Free energy of a mixed-spin Heisenberg cluster on an open chain of 4

Quantum spins a, c of size 1/2 and b, d of size 2 have H = ΣJ S·S′ = a·b + b·c + c·d. With ħ and Boltzmann's constant 1, bound F = −T ln Z at T = 1.

Bounds are rounded outwards (lower ones down, upper ones up), and the gaps between them come from the printed numbers.

There are 2² × 5² = 100 states. With X = S(S + 1) = 3/4 and 6, the means mₙ of Hⁿ over them are m₁ = 0, m₂ = ΣJ²XX′/3 = (3×(3/4)×6)/3 = 9/2 and, with no triangles, m₃ = −ΣJ³XX′/6 = −(3×(3/4)×6)/6 = −9/4. Exact integer traces give the next ones as 333/8, −927/16, 15345/32, −67935/64.

Adding angular momenta, a·b ≥ −3/2 and c·(b + d) ≥ −5/2, so H ≥ −4. Parallel spins give the ceiling 3.

Z/100 is the mean over the spectrum of φ(x) = exp(−x), whose derivatives alternate in sign. A Gauss, Radau or Lobatto rule replaces the spectrum by a few weighted nodes with the same first K moments. It fixes none, one or both of those two ends as nodes, and the others are the roots of an orthogonal polynomial. By Hermite's remainder it overestimates Z if it has a node at −4, and otherwise underestimates it.
K = 2: Radau gives (9/41) φ(−4) + (32/41) φ(9/8) ≈ 11.98 + 0.25, so F ≥ −7.110.
   Radau gives (2/3) φ(−3/2) + (1/3) φ(3) ≈ 2.988 + 0.017, so F ≤ −5.705.
K = 3: Lobatto gives (36/259) φ(−4) + (250/407) φ(−3/10) + (19/77) φ(3) ≈ 7.5889 + 0.8292 + 0.0123, so F ≥ −6.738.
   Gauss, from the roots of 2x² + x − 9, gives 0.4415 φ((−1 − √73)/4) + 0.5585 φ((−1 + √73)/4) ≈ 4.799 + 0.085, so F ≤ −6.191.
K = 4: Radau, from the roots of 38x² − 53x − 90, gives (81/730) φ(−4) + 0.49665 φ(−0.99223) + 0.3924 φ(2.387) ≈ 6.058 + 1.340 + 0.036, so F ≥ −6.612.
   Radau, from the roots of 8x² + 22x − 9, gives 0.2631 φ((−11 − √193)/8) + 0.5276 φ((−11 + √193)/8) + (9/43) φ(3) ≈ 5.908 + 0.368 + 0.010, so F ≤ −6.443.
K = 5: Lobatto, from the roots of 124x² + 56x − 225, gives 0.095486 φ(−4) + 0.35753 φ(−1.5916) + 0.3709 φ(1.140) + (435/2471) φ(3) ≈ 5.213 + 1.756 + 0.119 + 0.009, so F ≥ −6.565.
   Gauss, from the roots of 12x³ + 16x² − 103x − 45, gives 0.184221 φ(−3.48664) + 0.4868 φ(−0.4182) + 0.3290 φ(2.572) ≈ 6.020 + 0.740 + 0.025, so F ≤ −6.519.
K = 6: Radau, from the roots of 116x³ − 86x² − 660x + 135, gives (513/6025) φ(−4) + 0.23205 φ(−2.1527) + 0.4007 φ(0.2007) + 0.2821 φ(2.693) ≈ 4.649 + 1.998 + 0.328 + 0.019, so F ≥ −6.551.
   Radau, from the roots of 8x³ + 24x² − 32x − 45, gives 0.1474 φ(−3.672) + 0.4103 φ(−0.9464) + 0.2877 φ(1.619) + (15/97) φ(3) ≈ 5.797 + 1.057 + 0.057 + 0.008, so F ≤ −6.539.

Twenty traces took <0.01 s. Gaps are relative to −T ln 100 − F, which is 1.94 at the last row's midpoint.
K | F ≥ | F ≤ | gap
6 | −6.551 | −6.539 | 0.62%
7 | −6.5457 | −6.5433 | 0.12%
8 | −6.54478 | −6.54434 | 0.023%
9 | −6.544566 | −6.544493 | 0.0038%
10 | −6.5445474 | −6.5445373 | 0.00052%
11 | −6.5445434 | −6.5445419 | 7.7×10⁻⁵%
For the lower bound at K = 6, the bond-by-bond floor −9/2 gives −6.559, and the floor −3.96 from a certified diagonalization gives −6.550.

Lieb's coherent-state bounds put Z/100 between those of classical spins of lengths S and S + 1. On this tree they are products of sinh(u)/u over bonds, where u is |J|/T times the two lengths. The shorter spins have u = 1 (×3) and the longer ones 9/2 (×3), so −11.52 ≤ F ≤ −5.08.

The susceptibility has χT = tr M²e^(−H/T)/Z, with M = ΣSᶻ. The same rules bound that trace, on the spectrum weighted by M², and it is divided by the opposite bound on Z. The mean of M² over all states is ΣX/3 = 9/2, that of M²H is (2/9)ΣJXX′ = 3, and higher powers of H give 93/4, 147/8, 3347/16, 607/32. With K = 12:
T | F ≥ | F ≤ | χT ≥ | χT ≤
4 | −18.994 | −18.993 | 3.868 | 3.869
2 | −10.325 | −10.324 | 3.504 | 3.505
1 | −6.545 | −6.544 | 3.318 | 3.319
1/2 | −5.066 | −5.065 | 3.513 | 3.514
1/4 | −4.466 | −4.462 | 3.79 | 3.88